Relaxation of a shock in a biased exclusion process with up to 4 particles a site

A particle hops from a site with a to a neighbour with b at rate u(a)v(b) times 4/5 to the right and 1/5 to the left, where u(1…4) = 1, 1, 1, 3 and v(0…3) = 3, 2, 2, 2. Detailed balance makes minus the generator similar to a symmetric H = Σhᵢ on the infinite chain. Bound Δ, the infimum of its positive spectrum over finite changes to the empty chain, the full chain and the kink that is empty on the left and full on the right.

All bounds are rounded outwards (lower ones down, upper ones up). The percentage width comes from the printed bounds, as does the percentage after “more than”, which is rounded up.

By occupations, minus the generator has these nonzero blocks on one bond:
01 10: [[3,−3], [−12,12]]/5, eigenvalues 0, 3
02 11 20: [[3,−3,0], [−8,10,−2], [0,−12,12]]/5, characteristic polynomial x(25x² − 125x + 138), eigenvalues 0, (25 − √73)/10, (25 + √73)/10
03 12 21 30: [[3,−3,0,0], [−8,10,−2,0], [0,−8,10,−2], [0,0,−12,12]]/5, characteristic polynomial x(25x³ − 175x² + 372x − 228), eigenvalues 0, 1.07, 2.47, 3.47
04 13 22 31 40: [[9,−9,0,0,0], [−8,10,−2,0,0], [0,−8,10,−2,0], [0,0,−8,10,−2], [0,0,0,−36,36]]/5, characteristic polynomial x(125x⁴ − 1875x³ + 8990x² − 16340x + 9144), eigenvalues 0, 1.01, 2.45, 3.83, 7.71
14 23 32 41: [[6,−6,0,0], [−8,10,−2,0], [0,−8,10,−2], [0,0,−24,24]]/5, characteristic polynomial x(25x³ − 250x² + 732x − 600), eigenvalues 0, 1.38, 3.22, 5.40
24 33 42: [[6,−6,0], [−8,10,−2], [0,−24,24]]/5, characteristic polynomial x(25x² − 200x + 348), eigenvalues 0, (20 − 2√13)/5, (20 + 2√13)/5
34 43: [[6,−6], [−24,24]]/5, eigenvalues 0, 6
The largest eigenvalue of any block is at most 39/5. The slowest blocks on two bonds are
001 010 100: [[3,−3,0], [−12,15,−3], [0,−12,12]]/5, eigenvalues 0, 9/5, 21/5
002 011 020 101 110 200: [[3,−3,0,0,0,0], [−8,13,−2,−3,0,0], [0,−12,15,0,−3,0], [0,−12,0,15,−3,0], [0,0,−8,−12,22,−2], [0,0,0,0,−12,12]]/5, characteristic polynomial x(5x − 6)(x − 3)(5x − 19)(5x² − 40x + 63), eigenvalues 0, 6/5, (20 − √85)/5, 3, 19/5, …
3 particles: eigenvalues 0, 0.874, 1.68, 2.09, 2.44, …
4 particles: eigenvalues 0, 0.883, 1.52, 1.96, 2.47, …
5 particles: eigenvalues 0, 1.05, 1.57, 1.94, 2.45, …
6 particles: eigenvalues 0, 1.09, 1.70, 2.09, 2.37, …
7 particles: eigenvalues 0, 0.953, 1.75, 2.18, 2.84, …
8 particles: eigenvalues 0, 0.939, 2.10, 2.28, 3.61, …
9 particles: eigenvalues 0, 1.19, 2.88, 3.19, 4.18, …

Upper bounds. A lone particle or hole has the band w(1 − (4/5)cos k), with w = 3 or 6, so Δ ≤ 3/5. A kink's sector has exactly one zero mode, so by min–max the second level of any truncation is at least Δ. The configurations …00344…, …001244…, …004344…, …0010244…, …002144…, …0013344…, …0044344… give [[9,−3,−6,0,0,0,0], [−8,19,0,−3,−2,−6,0], [−24,0,39,0,0,−9,−6], [0,−12,0,24,0,0,0], [0,−8,0,0,19,0,0], [0,−8,−8,0,0,29,0], [0,0,−24,0,0,0,39]]/5, whose lowest level is about 0.349 and whose second is at most 2.67. A droplet, a few particles in the empty chain or holes in the full one, has no zero mode, so its first level counts. It is taken up to translation, at k = 0. Keeping more and more configurations:
sector of | configurations kept | Δ ≤ | seconds, including any abandoned larger truncations
…0044… | 5, 23, 226 | 3.09, 1.58, 0.813 | 0.7
…00144… | 7, 29, 272 | 2.84, 1.63, 0.886 | 0.8
…00244… | 8, 32, 290 | 2.52, 1.50, 0.832 | 0.8
…00344… | 7, 29, 272 | 2.67, 1.43, 0.770 | 0.9
…00200… | 3, 5, 9, 15, 31 | 1.39, 1.16, 1.09, 1.09, 1.09 | 0.05
…00300… | 6, 15, 45, 120, 496 | 1.72, 1.48, 1.41, 1.41, 1.41 | 1
…00400… | 7, 22, 95, 372 | 2.67, 1.99, 1.75, 1.72 | 1
…004100… | 12, 45, 238 | 2.99, 2.28, 2.02 | 1
…44244… | 3, 5, 9, 15, 31 | 2.95, 2.35, 2.19, 2.17, 2.17 | 0.05
…44144… | 6, 15, 45, 120, 496 | 3.73, 3.03, 2.82, 2.81, 2.81 | 1
…44044… | 7, 22, 95, 372 | 4.74, 3.76, 3.29, 3.24 | 1
…440344… | 12, 45, 238 | 5.16, 4.04, 3.61 | 1

Lower bounds. Let εₘ be the least nonzero level of m consecutive terms with open ends. Terms more than 1 apart commute, so their products are ≥ 0, and ‖h‖ ≤ 39/5. Squaring the block and adding its translates, as Knabe did, then gives Δ ≥ (mεₘ − 39/5)/(m − 1), which no length below makes positive. More flexibly, a semidefinite program makes Σᵢⱼhᵢhⱼ/(m − |i − j|) − γΣhᵢ/m + Y⊗1 − 1⊗Y ≥ 0 on the block, where Y acts on the excited states of m − 1 terms, within each class of strings that they connect. Over all translates Y cancels and only distant products are missing, so H² ≥ γH and Δ ≥ γ.
m | largest matrix | εₘ ≥ | particles in it | unknowns in Y | γ | seconds
2 | 19 | 0.8744 | 3 | 30 | 0.577 | 0.1
3 | 85 | 0.7739 | 3 | 813 | 0.589 | 1
4 | 381 | 0.7189 | 3 | – | not run | 0.5

What mattered at m = 3. Each version of that inequality is limited by a worst block state (uncertified), whose products at distance 0, 1, … add up to about the best γ, in units of its energy. With Y = 0 it has 56, 34, 10% of its energy on successive terms, whereas Y forces equal shares.
version | % of its energy in the leading parts of h, by particles n on the bond | products by distance | γ
Y = 0 | n = 4: 31, n = 7: 27, n = 5: 26, n = 6: 16 | 3.0044, −2.9193, 0.0026 | 0.0876
no products beyond distance 1 | n = 1: 60, n = 3: 14, n = 4: 11, n = 2: 8, the rest: 7 | 2.547, −1.959 | 0.587
full | n = 1: 63, n = 3: 13, n = 4: 10, n = 2: 8, the rest: 6 | 2.582, −1.993, 0.001 | 0.589

So 0.589 ≤ Δ ≤ 3/5, a width of 1.8% of the upper bound. No kink or droplet has a positive level more than 1.9% below the lower of the lone particle's and hole's bands.